Umbrella motion of 2-fluoroaniline

Let x measure the pyramidal distortion at N in 2-fluoroaniline (SMILES Nc1ccccc1F), as mass-weighted distance from planarity along a relaxed path, in units of 0.62 √u Å. In cm⁻¹, on the whole line,

H = −43.9 d²/dx² + V, V = −1260.7x² + 847.3x⁴.

V was fitted to MP2/def2-TZVP energies for |x| ≤ 1.0 (rms error 4 cm⁻¹); the rounded numbers define H. Bound the lowest even and odd levels, E₀ and E₁, and their difference δ. All claims are about this model, not about experiment.

Bounds, including derived ones and any figure marked "at most", are rounded outwards (lower ones down, upper ones up). Widths, ratios and the percentage come from the printed numbers.

V has minima of −468.9 at x = ±0.863, with harmonic quantum 665.4. A tangent to V as a function of x² is an oscillator that lies under it:

V ≈ −483 + 18.723x² + 847.3(x² − 0.755)².

Dropping the last term gives E₀ ≥ −455, from −483.0 + √(43.9·18.723). That falls short of the best upper bound below by 95% of the zero-point energy, 268.9. The tangent at x² = 0.83 gives E₁ ≥ −344, from −583.7 + 3√(43.9·145.818).

Bazley and Fox keep part of what was dropped: R² ≥ RPR for any projector P. For that take

V = −6642.832 + 3484.18x² + 847.3(x² − 2.8)².

Its oscillator has states |n⟩ at −6642.832 + 391.095(2n + 1), and R = x² − 2.8 has ⟨n|R|n⟩ = 0.05612(2n + 1) − 2.8 and ⟨n + 2|R|n⟩ = 0.05612√((n + 1)(n + 2)). The rest of V is 847.3R². With P on the first N states of a given parity, only finitely many levels move. For N = 1, R|0⟩ = −2.744|0⟩ + 0.07937|2⟩, so the even block is

[127.5, −184.5; −184.5, −4682.0],

with lowest eigenvalue at least −4690; the first unmoved even level is −3123. The smaller of the two bounds E₀, and is still below the tangent bound. Upper ends in the table are Ritz values in the same N + 1 states.

N | E₀ | E₁ | δ | width/final δ | time
1 | [−4690, −32] | [−3911, 71] | [−3879, 4761] | 160 | 7 ms
2 | [−3137, −129] | [−2367, −80] | [−2238, 3057] | 96 | 9 ms
4 | [−249, −198] | [−146.4, −144.5] | [51, 105] | 0.98 | 10 ms
6 | [−200.14, −199.96] | [−145.154, −145.074] | [54.80, 55.07] | 0.0049 | 20 ms
8 | [−199.96971, −199.96929] | [−145.08034, −145.07982] | [54.88895, 54.88989] | 1.7×10⁻⁵ | 10 ms
10 | [−199.9693157, −199.9693141] | [−145.0798662, −145.0798626] | [54.889447, 54.889454] | 1.3×10⁻⁷ | 20 ms

The two brackets separate at N = 4. At N = 4 the lower bound on E₀ is off by at most 50 and the upper one by at most 2.0. The last row also gives E₂ in [230.02722, 230.02723] and E₃ in [545.25668, 545.25673]. Since E₀ < V(0) = 0, the ground state of 2-fluoroaniline dips at planarity; the higher eigenvalues of the last row's matrices show that exactly 2 levels lie below the barrier. E₃ − E₂ is 5.7 times δ. The semiclassical estimate 665.4·exp(−0.938)/√(eπ) = 89.1, with the barrier integral at the harmonic level, is 1.62 times δ.

With the same V and other masses, and R chosen afresh for each:

change | kinetic coefficient | N | E₀ | δ | lower end/54.889447
D for H on N | 25.7 | 10 | [−244.224, −244.223] | [17.241, 17.242] | 0.314
T for H on N | 19 | 10 | [−269.120, −269.119] | [7.5899, 7.5901] | 0.138

Gaps and ratios use the printed bounds unless stated. Intermediate decimals and uncertified values are each rounded from full precision. The final bounds are the row N = 10, and the worked block is the row N = 1.